Delsarte–Yudin and Cohn–Woo three-point bounds for 68 particles on the sphere S⁵ with the Coulomb repulsion 1/r

N = 68 classical particles lie on the unit sphere in ℝ⁶, and r is the chord between two. The energy E sums 1/r over all 2278 pairs, and E₀ is its minimum.

Bounds are rounded outwards (lower ones down, upper ones up). The percentages that pairs and triples leave or close come from the printed bounds, and shares of the slack are rounded so that they add up.

With t = x·y = 1 − r²/2, a pair has f(t) = 1/(2 − 2t)^(1/2). The zonal polynomials of S⁵ are P₁ = t, P₂ = (6t² − 1)/5, P₃ = (8t³ − 3t)/5, P₄ = (80t⁴ − 48t² + 3)/35, P₅ = (24t⁵ − 20t³ + 3t)/7, P₆ = (112t⁶ − 120t⁴ + 30t² − 1)/21, … By the addition theorem, each structure factor S_k = 1 + (1/34) Σ_pairs P_k(t) is a sum of squares. For h = Σ c_k P_k,
E = 2312 c₀ − 34 h(1) + Σ_pairs (f − h) + 34 Σ_(k≥1) c_k S_k,
so E₀ ≥ 2312 c₀ − 34 h(1) if h ≤ f and c₁, c₂, … ≥ 0.

Where should h touch f? The uniform moments are ⟨t^j⟩ = 0, 1/6, 0, 1/16, 0, 1/32, … If S₁ to S_m vanished, a particle's 67 partners would have Σ t^j = 68⟨t^j⟩ − 1 = −1, 31/3, −1, 13/4, −1, 9/8, … up to j = m. Rule m, the Gauss or Radau quadrature for these sums, puts w partners at each root t of a polynomial. As f's derivatives are nonnegative, its Hermite interpolant there is an h ≤ f. Each has c_k ≥ 0, and proves E₀ ≥ 34 Σ w f. The last column is the rule's own 1 + Σ w P_(m+1)(t), which no real configuration can make negative. All entries are calculated from the unrounded t and w.
m | polynomial | t (w) | f(t) | lower bound | S_(m+1)
1 | 67t + 1 | −0.015 (67) | 0.7019 | 1598 | −12
2 | (t + 1)(99t − 14) | −1 (9.18), 0.141 (57.82) | 0.5000, 0.7631 | 1656.2 | −13
3 | 183t² + 15t − 28 | −0.434 (31.28), 0.352 (35.72) | 0.5904, 0.8786 | 1695.0 | −3.6
4 | (t + 1)(112t² − 13t − 14) | −1 (2.09), −0.300 (36.18), 0.416 (28.72) | 0.5000, 0.6201, 0.9255 | 1702.34 | −2.8
5 | 328t³ + 120t² − 93t − 15 | −0.683 (10.01), −0.145 (33.77), 0.462 (23.22) | 0.5451, 0.6608, 0.9641 | 1705.398 | 0.62
At m = 6 the rule needs w = −1.2 at t = −1. Rule 5 has S₇ = 3.5, S₈ = 1.4, S₉ = −0.95, S₁₀ = 0.94, S₁₁ = 1.5. Imposing S_k ≥ 0 up to k = 20 gives 1705.617.

For an explicit h of degree 5, round the nodes to −0.7, −0.7, −0.15, −0.15, 0.45, 0.45 (doubled where h is tangent). Calculated unrounded and shown to 6 decimals, f's divided differences are
order 0: 0.542326, 0.542326, 0.65938, 0.65938, 0.953463, 0.953463
order 1: 0.159508, 0.212826, 0.286687, 0.490137, 0.866784
order 2: 0.096942, 0.134293, 0.339083, 0.627746
order 3: 0.06791, 0.178078, 0.481104
order 4: 0.095798, 0.263501
order 5: 0.145828
h = 0.542326 + 0.159508(t + 0.7) + 0.096942(t + 0.7)² + 0.06791(t + 0.7)²(t + 0.15) + 0.095798(t + 0.7)²(t + 0.15)² + 0.145828(t + 0.7)²(t + 0.15)²(t − 0.45)
= 0.706807 + 0.349758t + 0.256372t² + 0.255194t³ + 0.278084t⁴ + 0.145828t⁵
= 0.766916 + 0.472799 P₁ + 0.352685 P₂ + 0.235448 P₃ + 0.121662 P₄ + 0.042533 P₅.
Here f − h = (t + 0.7)²(t + 0.15)²(t − 0.45)² f⁽⁶⁾(ξ)/720 ≥ 0, h(1) = 1.99204 and E₀ ≥ 1705.38.

Could real particles follow rule 5? Call its shells A, B, C. The polynomials ℓ_a = Σ ℓ_ak P_k that are 1 on shell a and 0 on the others are 0.1618 − 0.5147 P₁ + 1.3527 P₂, 0.4559 − 0.6765 P₁ − 2.5518 P₂, 0.3822 + 1.1913 P₁ + 1.1991 P₂. Sums of their products would be uniform averages, so a pair in shell c, at t, would carry 68 Σ ℓ_ak ℓ_bk P_k(t)/n_k − ℓ_a(1)δ_bc − ℓ_b(1)δ_ac triangles with the other sides a and b, where n_k = 1, 6, 20 counts harmonics. The table uses the unrounded t and ℓ, and takes each triangle on one of its sides.
ab on c | Gram determinant | count
AA on A | −1.036 | −0.031
AB on A | −0.089 | 0.873
AC on A | 0.285 | 8.164
BB on A | 0.463 | 18.556
BC on A | 0.391 | 14.346
CC on A | −0.185 | 0.71
BB on B | 0.931 | 15.058
BC on B | 0.764 | 12.22
CC on B | 0.49 | 6.75
CC on C | 0.557 | 12.096
The count is negative for AA on A. The count is positive, although a negative determinant forbids the triangle, for AB on A and CC on A.

For three distinct particles x, y, z let u = x·y, v = x·z, p = y·z − uv and q = (1 − u²)(1 − v²). The zonal polynomials of the azimuths about x become Q₀ = 1, Q₁ = p, Q₂ = (5p² − q)/4, Q₃ = (7p³ − 3pq)/4, Q₄ = (21p⁴ − 14p²q + q²)/8, Q₅ = (33p⁵ − 30p³q + 5pq²)/8, … Averaged over triples, M_k[i, j] = 66⟨u^i v^j Q_k⟩ + ⟨u^(i+j) (1 − u²)^k⟩ is positive semidefinite, by the same addition theorem, and the Gram determinant requires q ≥ p². A semidefinite program adds this up to total degree D, and interval arithmetic verifies its bound.
D | moments | nearest shells t (w) with w > 0.06, uncertified | lower bound | seconds
10 | 66 | −0.74 (6.2), −0.43 (10.2), −0.09 (28.4), 0.47 (22.3) | no gain | 0.7
12 | 101 | −0.74 (6.2), −0.42 (10.2), −0.09 (28.3), 0.47 (22.3) | no gain | 1.0
14 | 146 | …, −0.45 (3.5), −0.37 (7.5), −0.09 (27.1), 0.27 (0.3), 0.47 (22.1) | 1705.633 | 6.9
16 | 203 | …, −0.41 (9), −0.15 (15.6), −0.03 (13.2), 0.22 (0.6), 0.47 (21.8) | 1705.677 | 36

The best of 1000 numerical descents has, numerically, 51 kinds of site, with t from −0.896 to 0.645. Its verified energy gives 1705.677 ≤ E₀ ≤ 1706.336. Random positions average 1767.89, so the correlation energy (the amount that the upper bound saves) is 61.55. Pairs alone leave 1.2% of the correlation energy. Triples close 0% of that at D = 10, 0% at D = 12, 2.2% at D = 14 and 8.3% at D = 16, leaving 1.1%.

At D = 16 the gain over pairs (uncertified) falls to 90% without q ≥ p², 90% without M₀, 28% without M₁, 18% without M₂, 22% without M₃, 58% without M₄ and 50% without M₅. These tests don't cover the other constraints. S₁ to S₉ are 0, 0, 0, 0.0019, 0, 0.98, 2.9, 1.2, 0.048 in the relaxed optimum (where 0 means under 10⁻⁴) and 2.5×10⁻⁸, 0.00018, 0.00076, 0.014, 0.033, 1.4, 2.4, 0.89, 0.46 in the trial. On the trial, the certificate's slack comes from M₅ (28%), penalized triangles (26%), M₄ (16%), M₃ (13%), M₂ (9%) and smaller terms (8%). No pair's slack can exceed the gap, so interval bounds on it show that a ground state has every r ≥ 0.26.